Temple's bound with a proved gap for a ring of 9 sites in the Hubbard model

The nine sites have one orbital each, and the nine bonds are 1–2–…–9 and 1–9. The Hamiltonian is H = −t Σ hᵢⱼ + U Σ nᵢ↑nᵢ↓, where hᵢⱼ = Σσ (c†ᵢσ cⱼσ + h.c.) hops along a bond. Here t = 1 and U = 3, so energies are in units of t.

With six electrons and total spin 0, this finite lattice model has 2,520 multiplets, with energies E₀ ≤ E₁ ≤ …. We bound E₀ from both sides, using only products of the Hamiltonian with vectors.

Bounds are rounded outwards: lower ones (including Temple's ρ) down, and upper ones (the mean energies) up. Differences and percentages come from the printed numbers.

Temple's inequality says that a state with mean energy m and variance σ² gives E₀ ≥ m − σ²/(ρ − m), provided that m < ρ ≤ E₁. It follows from ⟨(H − E₀)(H − ρ)⟩ ≥ 0. A Ritz value for E₁ is an upper bound, so it can't serve as ρ. But the repulsion is positive, so no level Eⱼ falls as U grows, and at U = 0 all are known. The one-electron levels are −2, −1.5321 (twice), −0.3473 (twice), 1 (twice) and 1.8794 (twice). Listing their occupations from the lowest up, the free singlets begin:

level | occupations | energy
E₀ | 222 | −10.1284
E₁–E₄ | 2211, 2121, 21201, … | −8.9436
E₅–E₆ | 1221, 12201 | −8.4757
E₇–E₁₆ | 2112, 22011, 2202, … | −7.7588
E₁₇–E₂₀ | 212001, 221001, 2120001, … | −7.5963
E₂₁–E₂₈ | 1122, 11211, 12111, … | −7.2909
E₂₉–E₃₀ | 122001, 1220001 | −7.1284

The free E₁ gives ρ = −8.944, but at U = 3 the best trial state has m = −7.999971, which is above it. So start from E₂₉ ≥ −7.129 and raise U in steps, with the start and the steps planned from the numerical low spectrum up to the final U. Eⱼ ≥ x means that at most j levels lie below x, so finding i of them in a window under x leaves at most j − i below the window, there and at all larger U. Residuals verify each value to 10⁻⁴ (0.1 s in all, without the planning).

U | known | eigenvalues found below that | conclusion
0.1 | E₂₉ ≥ −7.129 | −7.1700, −7.1700, −7.1706, −7.1706, −7.1816, −7.1816, −7.18192, −7.18192 | E₂₁ ≥ −7.183
0.35 | E₂₁ ≥ −7.183 | −7.2135, −7.2135, −7.2237, −7.2237, −7.3482, −7.3531, −7.3866, −7.3866, −7.3982, −7.3982, −7.4305, −7.4305, −7.4326, −7.4326 | E₇ ≥ −7.433
1.1 | E₇ ≥ −7.433 | −7.4691, −7.4691 | E₅ ≥ −7.470
1.55 | E₅ ≥ −7.470 | −7.5087, −7.5087, −7.5925, −7.5925 | E₁ ≥ −7.593

So ρ = −7.593 is valid at U = 3, whereas such a chain from E₁₇ or E₂₁ is estimated to end near −7.80 or −7.66. The trial states are Lanczos vectors grown from the free ground singlet, which has Σ⟨nᵢ↑nᵢ↓⟩ = 9×0.1111 = 0.9999, and so m ≈ −10.1284 + 3×0.9999. The tridiagonal matrix begins with −7.13, −1.10, 3.21, 2.76, 7.35 on its diagonal and 2.26, 2.98, 4.59, 5.86 beside it. Lehmann's bound is Temple's for the vector of the same Krylov space that makes it highest. Widths are shares of the 0.872 that m gains in all.

Lanczos steps | m ≥ E₀ | σ² | ρ − m | Temple | width | Lehmann | width
0 | −7.128 | 5.11 | −0.465 | no bound | – | no bound | –
1 | −7.882 | 0.888 | 0.289 | −11.0 | 358% | −10.66 | 319%
2 | −7.969 | 0.180 | 0.376 | −8.45 | 55% | −8.37 | 46%
3 | −7.990 | 0.0813 | 0.397 | −8.20 | 24% | −8.13 | 16%
4 | −7.9975 | 0.0165 | 0.4045 | −8.039 | 4.8% | −8.029 | 3.6%
6 | −7.9998 | 0.000956 | 0.4068 | −8.0022 | 0.28% | −8.0017 | 0.22%
8 | −7.999961 | 0.000073 | 0.406961 | −8.00015 | 0.022% | −8.00009 | 0.015%
10 | −7.999971 | 0.0000046 | 0.406971 | −7.999983 | 0.0014% | −7.999980 | 0.0010%

Taking E₀ ≈ −7.999971, after two steps the upper bound is off by 0.031 and Temple's by 0.45. The inequality allows the admixed states to sit at ρ, 0.407 above E₀, while their typical excitation energy σ²/(m − E₀) is 0.180/0.031 ≈ 5.8. The numerical E₁ ≈ −6.841 in place of ρ would narrow Temple's last bracket by a factor of 2.85. Temple's last bound is −7.999983, and Lehmann's best gives −7.999980 ≤ E₀ ≤ −7.999971. This singlet is nondegenerate, with the next at least 0.406971 higher.